Γ₈⊗t₂ Jahn–Teller model: lowest level of a sector

An electronic quartet is coupled to three degenerate vibrations aᵢ through Hermitian 4×4 matrices with ΓᵢΓₖ + ΓₖΓᵢ = 2δᵢₖ. Their number of quanta, N = Σaᵢ†aᵢ, has no cut-off, and in units of one quantum
H = N + 0.8ΣᵢΓᵢ(aᵢ + aᵢ†).
Enclose the lowest energy E among the states that H connects to a state with no quanta.

Bounds are rounded outwards (lower ones down, upper ones up). Gaps, misses and percentage errors come from the printed numbers.

With A = ΣΓᵢaᵢ, anticommutation gives AA† + A†A = 2N + 3. So repeated A† generates a chain from N = 0, along which A†A takes the values 0, 3, 2, 5, 4, …. In this chain d(n) = ⟨n|H|n⟩ and β(n) = ⟨n−1|H|n⟩², counting sites from 0.
d(2j) = 2j, β(2j) = 0.64(2j).
d(2j+1) = 2j + 1, β(2j+1) = 0.64(2j+3).
Thus d = 0, 1, 2, 3, 4, 5, 6, 7, … and β = 0, 1.92, 1.28, 3.2, 2.56, 4.48, 3.84, 5.76, ….

For any weight q > 0, a link can lower the energy by at most qψ(n)² + (β/q)ψ(n−1)², by a completed square. So H ≥ diag R, with R(n) = d(n) − q(n) − β(n+1)/q(n+1) and q(0) = 0. The weights q(2j) = 2j and q(2j+1) = 0.5(2j+3) give
R(2j) = 2j − 2j − 1.28 = −1.28,
R(2j+1) = 2j + 1 − 0.5(2j+3) − 0.64 = j − 1.14.
So R = −1.28, −1.14, −1.28, −0.14, −1.28, … and E ≥ R(0) = −1.28.

Now keep sites 0 to 6 exact. For the tail, q(2j) = 0.625(2j) and q(2j+1) = 0.625(2j+3) give
R(2j) = 2j − 0.625(2j) − 1.024 = 0.75j − 1.024,
R(2j+1) = 2j + 1 − 0.625(2j+3) − 1.024 = 0.75j − 1.899.
Beyond site 6, R(n) ≥ R(7) = 0.351 ≥ x = −1.184, so there the pivots of H − x, eliminated inwards by p(n) = d(n) − x − β(n+1)/p(n+1), are at least q(n). From q(7) = 5.625, rounding down:
p(6): 7.184 − 5.76/5.625 → 6.16
p(5): 6.184 − 3.84/6.16 → 5.56
p(4): 5.184 − 4.48/5.56 → 4.378
p(3): 4.184 − 2.56/4.378 → 3.599
p(2): 3.184 − 3.2/3.599 → 2.294
p(1): 2.184 − 1.28/2.294 → 1.626
p(0): 1.184 − 1.92/1.626 → 0.003
All are positive, so E ≥ −1.184. The state ψ = (50, −43, 21, −10, 4, −1) has Σψ² = 4907 and Σdψ² = 1849 + 882 + 300 + 64 + 5 = 3100, and the links subtract 2(2150√1.92 + 903√1.28 + 210√3.2 + 40√2.56 + 4√4.48) ≥ 8897.7, so ⟨H⟩ ≤ (3100 − 8897.7)/4907 ≤ −1.181.

The coupling lowers the level by S = d(0) − E ≈ 1.18. Each row is a separate certificate, whose pivots keep more digits than the worked ones.
last site kept | lower (pivots) | upper (chain cut there) | gap/S | time
1 | −1.40 | −0.97 | 0.36 | 2 ms
2 | −1.196 | −1.121 | 0.064 | 3 ms
4 | −1.1830 | −1.1802 | 0.0024 | 3 ms
5 | −1.18247 | −1.18203 | 3.7e-4 | 3 ms
7 | −1.1822662 | −1.1822621 | 3.5e-6 | 3 ms
9 | −1.182264366 | −1.182264342 | 2.0e-8 | 3 ms

The bound −1.28 misses by 8.3% of S, of which 80% is ⟨R⟩ − R(0) and 20% the dropped squares. Uncertified, ⟨N⟩ ≈ 0.635.

Second-order perturbation theory about site 0 gives 0 − 1.92/1 ≈ −1.920, which is too low by 63% of S. Fourth order adds (1.92/1²)(1.92/1 − 1.28/2) ≈ 2.458, and the sum, 0.538, is too high by 146% of S.

With the couplings scaled by λ, new round weights, and the miss and S taken from each row's upper bound:
λ | bound from the least R | E | its miss/S
0.25 | −0.1250 | [−0.1119, −0.1118] | 12%
0.5 | −0.4000 | [−0.3877, −0.3876] | 3.2%
1.5 | −2.315 | [−2.194, −2.193] | 5.6%
2 | −3.960 | [−3.429, −3.428] | 16%
3 | −7.200 | [−6.711, −6.710] | 7.3%